The saturation field of the spin-3/2 XXZ J₁–J₂ chain with single-ion anisotropy

Each site n ∈ ℤ has a spin Sₙ of length 3/2 (ħ = 1), and

H = H₀ − h Sᶻ_total, with H₀ = Σₙ [SˣₙSˣₙ₊₁ + SʸₙSʸₙ₊₁ + 2 SᶻₙSᶻₙ₊₁ + 1.5 (SˣₙSˣₙ₊₂ + SʸₙSʸₙ₊₂) + 3 SᶻₙSᶻₙ₊₂ − (Sᶻₙ)²].

Bracket h_sat, the least h at which the polarized state is a ground state.

Bounds are rounded outwards (lower ones down, upper ones up), sometimes with a tiny safety margin.

The polarized state has ⟨H₀⟩ = 2 × 9/4 + 3 × 9/4 − 9/4 = 9 per site. A magnon (one spin lowered by a step) of momentum k costs h + T(k), with T(k) = −13 + 3 cos k + 4.5 cos 2k.

With u = cos k, h + T = h + 9u² + 3u − 17.5. This is h − 5.5 at k = 0 and h − 11.5 at k = π. Over all k, the largest root in h occurs at cos k = −1/6. Below it a magnon lowers the energy, so h_sat ≥ h₁ = 17.75, where h + T = 9(u + 1/6)².

For each spin let ν = s − Sᶻ and β = S⁺/√(2s). Then, summing the quadratic form over sites, H = const + β†(h + T)β + V, with

V = Σₙ [2 νₙνₙ₊₁ + 3 νₙνₙ₊₂ + (h − 16) νₙ(νₙ − 1)/3].

At h = 17.75, with |A|² = A†A, β†(h + T)β = Σₙ [(1/12) |3S⁺ₙ + S⁺ₙ₊₁ + 3S⁺ₙ₊₂|²]. Every part is nonnegative at h₁, so h_sat = h₁ exactly.

For comparison, H is the sum of the translates of

K = (1/2) (Sˣ₁Sˣ₂ + Sʸ₁Sʸ₂ + Sˣ₂Sˣ₃ + Sʸ₂Sʸ₃) + Sᶻ₁Sᶻ₂ + Sᶻ₂Sᶻ₃ + (3/2) (Sˣ₁Sˣ₃ + Sʸ₁Sʸ₃) + 3 Sᶻ₁Sᶻ₃ − (1/3) [(Sᶻ₁)² + (Sᶻ₂)² + (Sᶻ₃)²] − h[(1/3) (Sᶻ₁ + Sᶻ₂ + Sᶻ₃)],

whose polarized state lies below all its states with 1, 2, 3 and 4 magnons beyond h ≈ 22.75000, 20.415, 18.979 and 13.780 respectively (no larger number needs more than the highest of these), so h_sat ≤ 22.75001. Adding to K the best terms that cancel between translates gives 17.75001.

With coupling g on (Sᶻₙ)², and 2, 3 and 4 magnons kept within spans of only 32, 16 and 10 sites, which can understate or hide their binding:

g | h₁ | reached at | from 2 to 4 magnons | best upper bound on S₁…S₄
−0.25 | 19.25 | cos k = −1/6 | not needed | 19.2501
−0.5 | 18.75 | cos k = −1/6 | not needed | 18.7501
−1.5 | 16.75 | cos k = −1/6 | not needed | 16.7501
−2 | 15.75 | cos k = −1/6 | not needed | 15.7501
−3 | 13.75 | cos k = −1/6 | 15.3036 (N = 3) | 15.4105